Building the Kantorovich potential of three electrons on 6 sites of a square lattice

A finite lattice model has three electrons, at most one per site. The sites are A (1,0), B (2,0), C (3,0), D (0,1), E (1,1), F (2,1):

    A B C
  D E F

The screened pair energy 100 exp(−r/2)/r is rounded to w = 61, 35, 18, 15, 7 at squared distances r² = 1, 2, 4, 5, 10. The mean occupations are ρ = A 0.5, B 0.3, C 0.2, D 0.9, E 0.7, F 0.4. A plan is a mixture of configurations (lists of occupied sites) with these means, and V is the least mean repulsion of any plan. No quantum state with these occupations has less.

The pair energies are
   B  C  D  E  F
A 61 18 35 61 35
B    61 15 35 61
C        7 15 35
D          61 18
E             61

Given any potential u on the sites, call a configuration's repulsion minus its sum of u its net energy. If c is the lowest of the 20 net energies, averaging gives V ≥ c + Σ u_i ρ_i. Start from the Hartree potential Σ_{j≠i} w_ij ρ_j, rounded: u = A 110, B 105, C 58, D 73, E 123, F 102. The lowest are ACE, ADF, with c = 94 − 110 − 58 − 123 = −197, so V ≥ −197 + 290.7 = 93.7.

If every lowest configuration has at most k electrons in a set S, but ρ(S) > k, raising u on S by δ gains δ(ρ(S) − k), until a fuller configuration ties. Each step scans many sets for an S with a large gain. It lists the configurations that are lowest, then one that ties with them soonest and its present net energy.
1. S = ADE has ρ = 2.1 but gets 2 from ACE, ADF. ADE has 3 there, at 157 − 110 − 73 − 123 = −149, so δ = 48. Now u = (158, 105, 58, 121, 171, 102), c = −293, V ≥ 98.5.
2. S = CDEF has ρ = 2.2 but gets 2 from ACE, ADE, ADF. CDE has 3 there, at 83 − 58 − 121 − 171 = −267, so δ = 26. Now u = (158, 105, 84, 147, 197, 128), c = −345, V ≥ 103.7.
3. S = BEF has ρ = 1.4 but gets 1 from ACE, ADE, ADF, CDE. BDE has 2 there, at 111 − 105 − 147 − 197 = −338, so δ = 7. Now u = (158, 112, 84, 147, 204, 135), c = −352, V ≥ 106.5.
4. S = EF has ρ = 1.1 but gets 1 from ACE, ADE, ADF, BDE, CDE. DEF has 2 there, at 140 − 147 − 204 − 135 = −346, so δ = 6. Now u = (158, 112, 84, 147, 210, 141), c = −358, V ≥ 107.1.

The lowest configurations can now be mixed into ρ, and such a plan attains the bound:
probability | configuration | repulsion | sum of u
0.3 | ADF | 35 + 35 + 18 = 88 | 446
0.3 | BDE | 15 + 35 + 61 = 111 | 469
0.1 | ACE | 18 + 61 + 15 = 94 | 452
0.1 | ADE | 35 + 61 + 61 = 157 | 515
0.1 | CDE | 7 + 15 + 61 = 83 | 441
0.1 | DEF | 61 + 18 + 61 = 140 | 498
Hence V = 0.3·88 + 0.3·111 + 0.1·94 + 0.1·157 + 0.1·83 + 0.1·140 = 107.1, which is 38.48 below the mean field, Σ_{i<j} w_ij ρ_i ρ_j = 145.58. Relative to that 38.48, the gap was 35% initially, 22% after step 1, 8.8% after step 2 and 1.6% after step 3.